Two spin-½ fermions in a triple well, in one dimension

Two spin-½ fermions (ħ = m = 1) move in the continuum on the whole line, in the potential v(x) = −4.5 exp(−(x + 2.5)²) − 4 exp(−x²) − 4 exp(−(x − 2.5)²). They have the Rydberg-dressed repulsion w(r) = 0.5/[1 + r⁶]. E is the lowest singlet, and E′ the lowest triplet.

Bounds, including those on v and orbital energies, are rounded outwards (lower ones down, upper ones up). Tabulated gaps come from the printed numbers.

Cutting the line at ±6 with Neumann conditions can only lower E, and v ≥ −0.001 outside. With one or two particles out there, their repulsion dropped and the rest bounded as below, the energy is at least −3.260 − 0.001 = −3.261 or −2 × 0.001 = −0.002. So a lower bound for |x| < 6 holds on the whole line, up to −3.261.

Inside the cuts, orbitals 1 to 3 have energies of at least −3.260, −2.942, −2.755. Dropping w gives E ≥ −2 × 3.260 = −6.520.

A preliminary trial state gives E ≤ −6.25. Bazley's inequality w ≥ P[P(w + c)⁻¹P]⁻¹P − c holds for any projection P and shift c > 0. If P keeps the orbital products with energy under the cutoff −6.25 + c, all others stay at or above −6.25, and a finite matrix gives the bound. For the orbitals (1,1) alone, ⟨w⟩ ≈ 0.372 would become 1/2.098 − 0.2 ≈ 0.277 at c = 0.2. The cutoff −6.05 keeps (1,1) and (1,2), where 1/(w + 0.2) ≈ [[2.098, −0.717], [−0.717, 4.422]]. From unrounded entries and orbital energies, H becomes [[−6.2146, 0.0818], [0.0818, −6.1613]], which gives −6.274. The best trial state's main configurations in the first eight orbitals have these uncertified weights.
orbitals | energy | in that matrix's lowest state | in the best trial state
(1,1) | −2 × 3.260 = −6.520 | 0.6550 | 0.5397
(1,2) | −3.260 − 2.942 = −6.202 | 0.3450 | 0.4428
(2,2) | −2 × 2.942 = −5.884 | left out | 0.0081
(1,3) | −3.260 − 2.755 = −6.015 | left out | 0.0039
(2,3) | −2.942 − 2.755 = −5.697 | left out | 0.0038
(3,3) | −2 × 2.755 = −5.510 | left out | 0.0010
all others | – | under 0.0005 | 0.0007

Rayleigh–Ritz with walls at ±6 gives upper bounds, and gaps are relative to w's effect, 0.269.
c | cutoff | Neumann states | lower | upper | gap | time
0.2 | −6.05 | 2 | −6.274 | −6.238 | 13% | 20 ms
0.7 | −5.55 | 5 | −6.2568 | −6.2480 | 3.3% | 20 ms
3 | −3.25 | 14 | −6.2514 | −6.2499 | 0.56% | 20 ms
5 | −1.25 | 34 | −6.25105 | −6.25081 | 0.089% | 30 ms
10 | 3.75 | 98 | −6.250980 | −6.250927 | 0.020% | 30 ms
30 | 23.75 | 337 | −6.2509575 | −6.2509511 | 0.0024% | 0.10 s
So −6.2509575 ≤ E ≤ −6.2509511. Even without w, the enclosures of the orbital energies would leave a gap of 4.0×10⁻⁶. The trial state has ⟨w⟩ ≈ 0.114 and largest natural occupations 1.800, 0.199, 0.001, under 0.001, with 1.21, 0.62 and 0.17 particles nearest to x = −2.5, 0 and 2.5.

The same method encloses the other state.
state | bound without w (inside the cuts) | main orbitals and weight | lower | upper | minus E
lowest triplet | −6.202 | (1,2), over 99% | −6.190747 | −6.190732 | [0.0602041, 0.0602255]

Other repulsions give:
w | E | E′ − E
0.05/[1 + r⁶] | [−6.48228, −6.48227] | [0.28270, 0.28272]
0.125/[1 + r⁶] | [−6.42936, −6.42934] | [0.23136, 0.23140]
0.25/[1 + r⁶] | [−6.35019, −6.35017] | [0.15474, 0.15477]
0.75/[1 + r⁶] | [−6.21618, −6.21616] | [0.02963, 0.02966]